An acceptor in a spherical valence band under uniaxial strain

The Luttinger parameters are γ₁ = 1 and γ₂ = γ₃ = 0.1. With spin-3/2 matrices J, in effective atomic units, H = 0.625p² − 0.1(p·J)² − 0.05J_z² − 1/r. Enclose E, the lowest level with F_z = L_z + J_z = 1/2 and odd parity, in the 3D continuum.

Bounds are rounded outwards (lower ones down, upper ones up). Gaps and percentages come from the printed numbers.

The bands' inverse masses are 0.8 and 1.2. At p = 0 the states J_z = 3/2, 1/2, −1/2, −3/2 have energies −0.1125, −0.0125, −0.0125 and −0.1125, so the lowest edge is E₀ = −0.1125. The kinetic energy is ½p·Gp for a 12×12 matrix G, whose symmetric choice has eigenvalues 0.6 (×4), 1.1 (×6) and 1.5 (×2). The momenta commute, so 0.2iε_abc J_c can be added to G_ab for free, which makes them 0.8 (×10) and 2 (×2).

The kinetic energy is at least 0.4p², and the sector's lowest Coulomb level has n = 2, so E ≥ −1/(2·0.8·2²) − 0.1125 ≥ −0.2688. From above, the trial function r e^(−λr) with nℓ, m, spin = 2p, −1, 3/2 has ⟨H⟩ = 0.52λ² − 0.5λ − 0.1125, and λ = 0.48 gives E ≤ −0.2326.

To prove E ≥ ε, show that H − ε has no negative eigenvalue. For a share t of the kinetic energy, write H − ε = [t(p² + λ²)/2 − 1/r] + W. The bracket is diagonal in the Sturmians, which are Coulomb functions with the common exponent λ and ⟨1/r⟩ = 1. Its entries are tλn − 1, with n = radial nodes + ℓ + 1, so only the first few are negative. W is a sum of squares ‖Xψ‖². Projecting each Xψ on a few Sturmians can only lower it, and leaves a finite matrix (Bazley–Fox).

Now every square is projected on n ≤ N + 1 and ℓ ≤ max ℓ + 1. The upper bound is Rayleigh–Ritz's on n ≤ N, with its own λ, and both are checked in interval arithmetic.
N | max ℓ | functions | λ | t | lower | upper | gap/binding | seconds, given λ
2 | 1 | 3 | 0.55 | 0.798 | −0.2419 | −0.2370 | 0.038 | 0.08
3 | 2 | 6 | 0.55 | 0.798 | −0.24097 | −0.2390 | 0.015 | 0.07
4 | 3 | 13 | 0.55 | 0.798 | −0.24076 | −0.24034 | 0.0033 | 0.07
6 | 5 | 31 | 0.55 | 0.798 | −0.240666 | −0.240627 | 3.0e-4 | 0.08
8 | 6 | 53 | 0.55 | 0.798 | −0.2406485 | −0.2406394 | 7.1e-5 | 0.1
11 | 7 | 102 | 0.55 | 0.798 | −0.2406427 | −0.24064039 | 1.8e-5 | 0.1
15 | 8 | 162 | 0.55 | 0.798 | −0.24064110 | −0.24064052 | 4.5e-6 | 0.2
21 | 9 | 300 | 0.55 | 0.798 | −0.24064067 | −0.24064054 | 1.0e-6 | 0.4
The binding energy obeys 0.12814054 ≤ E₀ − E ≤ 0.12814067, and relative gaps use its lower end. The earlier lower bound falls short of the best upper one by 22% (heaviest mass).

At N = 11 and ε = −0.2406427, W = ½p·(G − 0.798)p + diag(0.0074452, 0.1074452, 0.1074452, 0.0074452).

Keeping only the lowest angular momenta, at N = 11 and the same λ, with t searched afresh:
max ℓ | its weight in ψ at N = 21 (uncertified) | lower | upper
1 | 0.9936 | −0.24109 | −0.2390
3 | 0.0063 | −0.2406430 | −0.2406393
5 | 3.7e-6 | −0.2406427 | −0.24064039

The best Ritz function's moments (uncertified), with the first trial's in brackets, are ⟨1/r⟩ ≈ 0.268 (0.240), ⟨r⟩ ≈ 4.71 (5.21), ⟨p²⟩ ≈ 0.293 (0.230), ⟨J_z⟩ ≈ 1.40 (1.50) and ⟨J_z²⟩ ≈ 2.13 (2.25).

Other levels, bounded the same way:
sector | level | lower | upper | level − E ≥ | ≤
F_z = 3/2, even | 1 | −0.63002 | −0.62999 | −0.38938 | −0.38934
F_z = 1/2, even | 1 | −0.53280 | −0.53276 | −0.29216 | −0.29211
F_z = 3/2, odd | 1 | −0.25371 | −0.25370 | −0.01307 | −0.01305

Varying the coefficient of J_z²:
coefficient of J_z² | E₀ | binding at least | at most
0 | 0 | 0.15119 | 0.15121
−0.025 | −0.05625 | 0.13335 | 0.13336
−0.05 | −0.1125 | 0.12814 | 0.12815
−0.1 | −0.225 | 0.12485 | 0.12487
−0.2 | −0.45 | 0.12298 | 0.12299